Moments of a positive wave function for a sextic potential in three dimensions

(a) A particle in three dimensions has H = −∇² + V with V = 4r⁶ + 8r⁴ − 2r² (ħ²/2m = 1). E₀ is its lowest energy. Enclose E₀ by the method of Handy and Bessis, with no trial state.
(b) E₀ is its lowest energy with angular momentum ℓ = 1. The rest is as in (a).
(c) E₀ is its lowest energy with angular momentum ℓ = 2. The rest is as in (a).

Bounds are rounded outwards (lower ones down, upper ones up). Gaps and percentages come from the rounded numbers as printed.

(a) The ground state has no node, so work among radial states. Here ∇²ψ = ψ″ + 2ψ′/r, with weight r².

The lowest eigenfunction ψ is positive, so μₙ = (r²ⁿ e^(−r⁴/2 − r²), ψ) are moments of a positive measure; set μ₀ = 1. Moving H onto the test function gives Eμₙ = (H(r²ⁿ e^(−r⁴/2 − r²)), ψ), which fixes each next moment.

Eμ₀ = 6μ₀ + 4μ₁ gives μ₁ = (E − 6)/4. Now μ₁ ≥ 0, that is E ≥ 6.

Eμ₁ = −6μ₀ + 14μ₁ + 12μ₂ gives μ₂ = (E² − 20E + 108)/48. By Cauchy–Schwarz, μ₀μ₂ − μ₁² ≥ 0, that is 8E − E² ≥ 0. Its real zeros are near 0 and 8.0000. It is negative for E ≥ 8.01, so E₀ < 8.01.

Eμ₂ = −20μ₁ + 22μ₂ + 20μ₃ gives μ₃ = (E³ − 42E² + 788E − 3816)/960. By Cauchy–Schwarz, μ₁μ₃ − μ₂² ≥ 0, that is −E⁴ + 28E³ + 20E² − 2016E + 5184 ≥ 0. Its real zeros are near −8.71, 2.99, 7.61963 and 26.1. It is negative on [6, 7.619], so E₀ > 7.619.

Eμ₃ = −42μ₂ + 30μ₃ + 28μ₄ gives μ₄ = (E⁴ − 72E³ + 2888E² − 44256E + 205200)/26880. By Cauchy–Schwarz, μ₂μ₄ − μ₃² ≥ 0, that is −E⁶ + 64E⁵ − 600E⁴ − 16096E³ + 210352E² − 1160064E + 4437504 ≥ 0. Its real zeros are near −17.0, 7.74676, 24.8 and 44.5. It is negative on [7.747, 8.01], so E₀ < 7.747.

So 7.619 ≤ E₀ ≤ 7.747, a gap of 1.6% of the zero-point energy (7.83). Numerically (uncertified) E₀ ≈ 7.7096. On the same scale the lower bounds 6.000 and 7.619 miss it by 22% and 1.2%, and the upper bounds 8.010 and 7.747 by 3.8% and 0.48%.

(b) Writing ψ = rYf(r), with Y a spherical harmonic, makes f a radial function in 5 dimensions, with ∇²f = f″ + 4f′/r and weight r⁴.

The lowest eigenfunction f is positive, so μₙ = (r²ⁿ e^(−r⁴/2 − r²), f) are moments of a positive measure; set μ₀ = 1. Moving H onto the test function gives Eμₙ = (H(r²ⁿ e^(−r⁴/2 − r²)), f), which fixes each next moment.

Eμ₀ = 10μ₀ + 8μ₁ gives μ₁ = (E − 10)/8. Now μ₁ ≥ 0, that is E ≥ 10.

Eμ₁ = −10μ₀ + 18μ₁ + 16μ₂ gives μ₂ = (E² − 28E + 260)/128. By Cauchy–Schwarz, μ₀μ₂ − μ₁² ≥ 0, that is −E² + 12E + 60 ≥ 0. Its real zeros are near −3.80 and 15.7980. It is negative for E ≥ 15.8, so E₀ < 15.8.

Eμ₂ = −28μ₁ + 26μ₂ + 24μ₃ gives μ₃ = (E³ − 54E² + 1436E − 11240)/3072. By Cauchy–Schwarz, μ₁μ₃ − μ₂² ≥ 0, that is −E⁴ + 40E³ + 40E² − 7520E + 22000 ≥ 0. Its real zeros are near −13.5, 3.13, 14.6320 and 35.7. It is negative on [10, 14.63], so E₀ > 14.63.

So 14.63 ≤ E₀ ≤ 15.80, a gap of 7.7% of the height above the bottom of the well (15.1). Numerically (uncertified) E₀ ≈ 15.004. On the same scale the lower bounds 10.00 and 14.63 miss it by 33% and 2.5%, and the upper by 5.3%.

(c) Writing ψ = r²Yf(r), with Y a spherical harmonic, makes f a radial function in 7 dimensions, with ∇²f = f″ + 6f′/r and weight r⁶.

Eμ₀ = 14μ₀ + 12μ₁ gives μ₁ = (E − 14)/12. Now μ₁ ≥ 0, that is E ≥ 14.

Eμ₁ = −14μ₀ + 22μ₁ + 20μ₂ gives μ₂ = (E² − 36E + 476)/240. By Cauchy–Schwarz, μ₀μ₂ − μ₁² ≥ 0, that is −E² + 16E + 224 ≥ 0. Its real zeros are near −8.97 and 24.971. It is negative for E ≥ 25, so E₀ < 25.

Eμ₂ = −36μ₁ + 30μ₂ + 28μ₃ gives μ₃ = (E³ − 66E² + 2276E − 24360)/6720. By Cauchy–Schwarz, μ₁μ₃ − μ₂² ≥ 0, that is −E⁴ + 52E³ + 132E² − 20608E + 59584 ≥ 0. Its real zeros are near −19.2, 3.01, 22.5664 and 45.6. It is negative on [14, 22.56], so E₀ > 22.56.

So 22.56 ≤ E₀ ≤ 25.00, a gap of 10% of the height above the bottom of the well (23.6). Numerically (uncertified) E₀ ≈ 23.516. On the same scale the lower bounds 14.00 and 22.56 miss it by 40% and 4.1%, and the upper by 6.3%.